Band bottom of a hexagonal array of quantum dots with space group P3̄m1

A particle in the infinite continuum has H = −∇²/(4π²) + V. The cell is spanned by two unit vectors 120° apart and a perpendicular one of length 1. With centres in fractional coordinates, V = −0.6 in balls of radius 0.25 centred at (1/3, 2/3, 1/3) and (2/3, 1/3, 2/3); and V = 0 elsewhere. Bound its least energy E₀.

Bounds are rounded outwards (lower ones down, upper ones up), and each term in a sum's upper bound is rounded up. Percentage widths come from the printed numbers.

The balls fill f = 2×(4π/3)×0.25³/(√3/2) ≈ 0.15115 of the cell. So ⟨V⟩ ≈ −0.09069, its variance is σ² ≈ 0.04619, and −0.6 ≤ E₀ ≤ −0.0906. Wave vectors are listed in the reciprocal basis, so exp(2πi G·r) is periodic for integers G = (h, j, l), and |G|² = (4/3)[h² + hj + j² + 0.75l²]. The ground state is periodic, and every wave but the constant has kinetic energy t = |G|² ≥ 1. Temple's bound is ⟨V⟩ − σ²/(1 − 0.6 − ⟨V⟩) ≥ −0.1849. Capping all those t at 1 lowers H to 1 + V minus the projector on the constant. So E is a lower bound if 1 + V − E is positive, with harmonic mean at least 1. At E = −0.1616 that mean is 1/(0.15115/0.5616 + 0.84885/1.1616) ≈ 1.00010.

The Fourier coefficients are V(G) = V f F S, where F = 3(sin x − x cos x)/x³ at x = 2π|G| × radius, and S is the mean of exp(−2πi G·r) over the centres. Let w sum |V(G)|² over a set of equivalent G, so that by Parseval the w total σ². Off the constant, H ≥ t − 0.6, so by the Schur complement any E below 0.4 with Σ w/(t − 0.6 − E) ≤ ⟨V⟩ − E is a lower bound. Try E = −0.1164, with F and w calculated from unrounded values:

G | count | t | x | F | S | w | w/(t − 0.4836) ≤
(0, 0, 1) | 2 | 1 | 1.57 | 0.774 | −0.5 | 0.002464 | 0.00478
(1, 0, 0) | 6 | 4/3 | 1.81 | 0.707 | −0.5 | 0.006174 | 0.00727
(1, 0, 1) | 6 | 7/3 | 2.40 | 0.531 | −0.5 | 0.003476 | 0.00188
(0, 1, 1) | 6 | 7/3 | 2.40 | 0.531 | 1 | 0.01390 | 0.00752
(1, 1, 0) | 6 | 4 | 3.14 | 0.304 | 1 | 0.004559 | 0.00130
(0, 0, 2) | 2 | 4 | 3.14 | 0.304 | −0.5 | 0.000380 | 0.00011
(1, 1, 1) | 12 | 5 | 3.51 | 0.202 | −0.5 | 0.00100 | 0.00023
(2, 0, 0) | 6 | 16/3 | 3.63 | 0.172 | −0.5 | 0.000366 | 0.00008
(1, 0, 2) | 6 | 16/3 | 3.63 | 0.172 | 1 | 0.00146 | 0.00031
(0, 1, 2) | 6 | 16/3 | 3.63 | 0.172 | −0.5 | 0.000366 | 0.00008

The remaining 0.01205, or 26% of σ², has t ≥ 19/3 and adds at most 0.00206. The total, 0.02562, is under ⟨V⟩ − E ≥ 0.02571, so E₀ ≥ −0.1164, which beats −0.1616.

In real space, cut out a ball of radius 0.333 around each dot, with a free (Neumann) wall, which can only lower the energy. These don't overlap, and H ≥ 0 between them. At E = −0.2671 the radial solution sin(qr)/r has q ≈ 3.625, no node, and u′/u ≈ −1.160 at r = 0.25. The outer solution, with decay rate 3.2473 and no slope at the wall, has the lower value −1.161 there. Joined, they make a positive u with Hu ≥ Eu, so E₀ ≥ −0.2671, which is no better than −0.1164.

Now keep all waves below t = Λ, and write [g] for a function's matrix in them. Schur's bound subtracts ([V²] − [V]²)/(Λ − 0.6 − E) from [V]. Capping the kinetic energy at Λ replaces [V] by [1/(Λ + V − E)]⁻¹ − Λ + E, since a positive g is at least [1/g]⁻¹. Either way, E is a lower bound if t plus that matrix has no eigenvalue below E.

waves | Λ | Ritz (upper) | Schur | capped | width/(⟨V⟩ − E₀) | time
1 | 1 | −0.090 | −0.172 | −0.162 | 366% | 3 ms
21 | 4 | −0.1069 | −0.1148 | −0.1140 | 36% | 3 ms
59 | 19/3 | −0.1097 | −0.1123 | −0.1122 | 13% | 8 ms
145 | 12 | −0.1099 | −0.1112 | −0.1111 | 6.1% | 22 ms
405 | 25 | −0.11032 | −0.11066 | −0.11066 | 1.7% | 0.2 s
1057 | 44 | −0.11038 | −0.11053 | −0.11053 | 0.76% | 2.9 s

So −0.11053 ≤ E₀ ≤ −0.11038. The table's percentages take ⟨V⟩ − E₀ as 0.01969. From 145 waves on, the width falls about as Λ^−1.6. The Ritz state has kinetic energy 0.023, and 22% of its weight in the balls, which fill 15%.

Second-order perturbation theory has Σw/t ≈ 0.00246 + 0.00463 + 0.00149 + 0.00596 + 0.00114 + 0.00010 + 0.00020 + 0.00007 + 0.00027 + 0.00007, plus at most 0.00191. Its energy, in [−0.1090, −0.1070], is provably too high.

At other strengths:

V scaled by | ⟨V⟩ | capped, one wave | E₀ from 405 waves
−1 | 0.0907 | 0.0588 | [0.07595, 0.07618]
0.25 | −0.0227 | −0.0259 | [−0.02379, −0.02376]
1 | −0.0907 | −0.1616 | [−0.11066, −0.11032]
4 | −0.3628 | −1.6235 | [−0.8195, −0.8117]